Weighted cluster bounds for the t–J model on a chain with four-rings, pentagons and five sites per cell at n = 4/5

Spin-½ electrons move on an infinite one-dimensional lattice with sites A, B, C, D and E in each cell, and the operators c are projected so that no site is doubly occupied. Each cell's bonds, with the far end's cell offset in brackets, are of three types:
  α: A–B, A–E, B–A(1), E–A(1)
  β: B–D, C–E
  γ: C–D
Coordination numbers are 4 for A, 3 for B and E, and 2 for C and D.

  H = Σ_bonds [−t T_ij + J(S_i·S_j − (1/4) n_i n_j)],

with T_ij = Σ_σ (c†_iσ c_jσ + h.c.), n_i = n_i↑ + n_i↓ and S_i the spin at i. Here t = −1 and J = 1. There are n = 4/5 electrons per site, or 4 per cell, and e is the ground-state energy per site. How well do clusters of 2 to 10 sites bound e from below?

Bounds are rounded outwards (lower ones down, upper ones up), and a tiny safety margin can shift even round values. Unless stated otherwise, gaps and percentages come from the printed numbers.

Single bonds. First write H as a sum of two-site operators h.
  α, 4 per cell (1 = A, 2 = B): h = T_12 + S_1·S_2 − 0.25 n_1 n_2. With N = 0 to 2 electrons the lowest levels are 0, −1 and −1.
  β, 2 per cell (1 = B, 2 = D): the same h as α.
  γ, 1 per cell (1 = C, 2 = D): the same h as α.
The minima add, so e ≥ [4 × (−1) + 2 × (−1) − 1]/5 = −1.4000.

Upper bounds come from trial states. Uncorrelated sites, filled at random, have energy −0.224. A Fermi sea with one fixed spin direction on each site (hardly any net spin) gives e ≤ −0.6999. Matrix-product states of bond dimension 16, 40 and 100 give e ≤ −0.9801, −0.9915 and −0.9929. A gap is the distance from a lower bound to −0.9929, relative to the energy −0.224 + 0.9929 = 0.7689 gained over the uncorrelated sites.

Anderson's clusters. Averaging a ground state over the lattice's symmetries keeps its energy and gives equivalent terms equal means. The equivalent sites are B ~ E and C ~ D. So if a cluster operator h has the same total coefficient, for each type of term, as one cell of H − μ Σ n_i, then 5e − 4μ = ⟨h⟩, which is at least the lowest level λ of h over all sectors of particle number and Sᶻ. Each bound has its own best μ, and a cluster's means refer to a mixture of the lowest states of h with the right density. Several clusters (I, II, …) may share h, and then their λ add. In equal sharing, each of them counts once for every symmetric copy that it has per cell. The table gives the lower bound on e when each total is shared equally, and when the shares are optimized. Sites are named by position, so B1 is site B of cell 1.
row | sites | shape | bonds | largest sector | equal weights | optimized | gap | seconds
(a) | B0 C0 D0; A0 B0 E0 | path; path | 1β 1γ; 2α | 6 | −1.3057 | −1.2781 | 37% | <0.1
(b) | B0 C0 D0; A0 B0 D0 | path; path | 1β 1γ; 1α 1β | 6 | −1.3040 | −1.2951 | 39% | <0.1
(c) | A0 B0 C0 D0 | path | 1α 1β 1γ | 12 | −1.2570 | −1.2478 | 33% | <0.1
(d) | A0 B0 C0 D0 E0 | 5-ring | 2α 2β 1γ | 30 | −1.2086 | −1.2086 | 28% | <0.1
(e) | A0 B0 C0 D0 A1 | tree | 2α 1β 1γ | 30 | −1.1512 | −1.1456 | 20% | 0.1
(f) | A0 B0 C0 D0 E0 A1 | 4-ring, two 5-rings | 4α 2β 1γ | 90 | −1.0454 | −1.0454 | 6.8% | <0.1
(g) | A0 B0 C0 D0 E0 A1 B1 | 4-ring, two 5-rings, one dangling site | 5α 2β 1γ | 210 | −1.0689 | −1.0421 | 6.4% | 0.3
(h) | A0 B0 C0 D0 E0 A1 B1 E1 | 4-ring, two 5-rings, two dangling sites | 6α 2β 1γ | 560 | −1.0661 | −1.0362 | 5.6% | 0.6
(i) | A0 B0 C0 D0 E0 A1 B1 E1 A2 | two 4-rings, two 5-rings | 8α 2β 1γ | 1680 | −1.0678 | −1.0256 | 4.3% | 1
(j) | B0 E0 A1 B1 C1 D1 E1 A2 B2 | 4-ring, two 5-rings, three dangling sites | 7α 2β 1γ | 1680 | −1.0541 | −1.0281 | 4.6% | 1
(k) | A0 B0 C0 D0 E0 A1 B1 C1 D1 E1 | 4-ring, three 5-rings | 6α 4β 2γ | 4200 | −1.0600 | −1.0329 | 5.2% | 5
With equal weights (g), (h), (i), (j) and (k) each lose to some smaller cluster. Optimized, (g) with 7 sites beats every equal-weight row. At equal size, optimized (e) beats (d) despite having fewer bonds.

Number the sites as listed, from 1. Row (a) has bonds β 13, γ 23 in I and α 12 13 in II. Its optimized weights, at μ = 1.02, round to
  h on I = 2 T_13 + T_23 + 2 S_1·S_3 + S_2·S_3 − 0.5 n_1 n_3 − 0.25 n_2 n_3 − 0.07 n_1 − 0.63 n_2 − 1.41 n_3.
  h on II = 4(T_12 + T_13)/2 + 4(S_1·S_2 + S_1·S_3)/2 − (n_1 n_2 + n_1 n_3)/2 − 1.02 n_1 − 1.97(n_2 + n_3)/2.
With 0, 1, 2, … electrons the lowest levels are about 0.00, −3.12, −4.479, −4.476 on I; 0.00, −3.83, −5.993, −5.990 on II. The proved minima give e ≥ [−4.4795 − 5.9934 + 1.02 × 4]/5 ≥ −1.2786. A separate certificate, not shown, has less rounded coefficients, and its own minima over all particle numbers give −1.2781.

Row (c) has bonds α 12, β 24, γ 34. Its optimized weights, at μ = 0.56, round to
  h = 4 T_12 + 2 T_24 + T_34 + 4 S_1·S_2 + 2 S_2·S_4 + S_3·S_4 − n_1 n_2 − 0.5 n_2 n_4 − 0.25 n_3 n_4 − 0.56 n_1 − 1.12 n_2 − 0.04 n_3 − 1.08 n_4.
The levels are about 0.00, −5.40, −8.12, −8.479, −8.479. The proved minimum gives e ≥ [−8.4795 + 0.56 × 4]/5 = −1.2479. A separate certificate with less rounded coefficients gives −1.2478.

Row (e) has bonds α 12 25, β 24, γ 34. Its optimized weights, at μ = 0.34, round to
  h = 4(T_12 + T_25)/2 + 2 T_24 + T_34 + 4(S_1·S_2 + S_2·S_5)/2 + 2 S_2·S_4 + S_3·S_4 − (n_1 n_2 + n_2 n_5)/2 − 0.5 n_2 n_4 − 0.25 n_3 n_4 − 0.34(n_1 + n_5)/2 − 0.68 n_2 + 0.48 n_3 − 1.16 n_4.
The levels are about 0.00, −4.14, −6.57, −7.085, −7.088, −6.49. The proved minimum gives e ≥ [−7.0878 + 0.34 × 4]/5 ≥ −1.1456.

Row (i) has bonds α 12 15 26 56 67 68 79 89, β 24 35, γ 34. In its certificate, at μ = 0.52, h is the sum over rows of the coefficient times the average of the operators.
operators | equal share | mean at equal shares (uncertified) | optimized coefficient, rounded
T_ij on α bonds, total 4:
  T_12, T_15 | 1/4 | −0.37 | 0.73
  T_26, T_56 | 1/4 | −0.21 | 1.57
  T_67, T_68 | 1/4 | −0.21 | 1.14
  T_79, T_89 | 1/4 | −0.25 | 0.56
S_i·S_j on α bonds, total 4:
  S_1·S_2, S_1·S_5 | 1/4 | −0.26 | 0.95
  S_2·S_6, S_5·S_6 | 1/4 | −0.11 | 1.93
  S_6·S_7, S_6·S_8 | 1/4 | −0.31 | 1.05
  S_7·S_9, S_8·S_9 | 1/4 | −0.37 | 0.07
n_i n_j on α bonds, total −1:
  n_1 n_2, n_1 n_5 | 1/4 | 0.59 | −0.42
  n_2 n_6, n_5 n_6 | 1/4 | 0.64 | −0.26
  n_6 n_7, n_6 n_8 | 1/4 | 0.70 | −0.14
  n_7 n_9, n_8 n_9 | 1/4 | 0.70 | −0.18
n_i on A, total −0.52:
  n_1 | 1/3 | 0.80 | 0.18
  n_6 | 1/3 | 0.82 | −0.56
  n_9 | 1/3 | 0.83 | −0.14
n_i on B and E, total −1.04:
  n_2, n_5 | 1/2 | 0.79 | −0.6
  n_7, n_8 | 1/2 | 0.83 | −0.44
The terms that leave no choice add 2(T_24 + T_35)/2 + T_34 + 2(S_2·S_4 + S_3·S_5)/2 − 0.5(n_2 n_4 + n_3 n_5)/2 + S_3·S_4 − 0.25 n_3 n_4 − 1.04(n_3 + n_4)/2.
The levels are about 0.00, −2.08, −4.07, −5.40, −6.37, −6.87, −7.210, −7.210, −7.206, −6.82. The proved minimum gives e ≥ [−7.2101 + 0.52 × 4]/5 ≥ −1.0261. A separate certificate with less rounded coefficients gives −1.0256. Equal weights let ⟨S_2·S_6⟩ exceed ⟨S_7·S_9⟩ by 0.26, and the optimum brings both to about −0.21.

Reweighting (i) gains 0.0422, or 56% of its gap at equal weights. By the unrounded bounds of separate runs, reweighting only S_i·S_j gives 71% of that gain, only T_ij gives 16%, only n_i n_j gives 14% and only n_i gives 6%. Reweighting all but S_i·S_j gives 57%, all but T_ij gives 91%, all but n_i n_j gives over 99% and all but n_i gives over 99%.

The gap 0.0327 of (i) splits among the terms of H by the difference of their uncertified means:
term | coefficient per site | mean in the bound | in the best trial state | part of the gap
T_ij on α bonds | 0.8 | −0.2748 | −0.2870 | −0.010
T_ij on β bonds | 0.4 | −0.3894 | −0.3662 | 0.009
T_ij on γ bonds | 0.2 | −0.4166 | −0.3778 | 0.008
S_i·S_j on α bonds | 0.8 | −0.2107 | −0.1730 | 0.030
n_i n_j on α bonds | −0.2 | 0.6387 | 0.6106 | 0.006
S_i·S_j on β bonds | 0.4 | −0.3173 | −0.3259 | −0.003
n_i n_j on β bonds | −0.1 | 0.5956 | 0.6135 | −0.002
S_i·S_j on γ bonds | 0.2 | −0.2752 | −0.2909 | −0.003
n_i n_j on γ bonds | −0.05 | 0.5765 | 0.6165 | −0.002

Result: −1.0256 ≤ e ≤ −0.9929, a gap of 4.3%. The lower bound comes from the separate certificate for row (i). The best mean-field energy found, −0.6999, is too high by 0.2930 to 0.3257.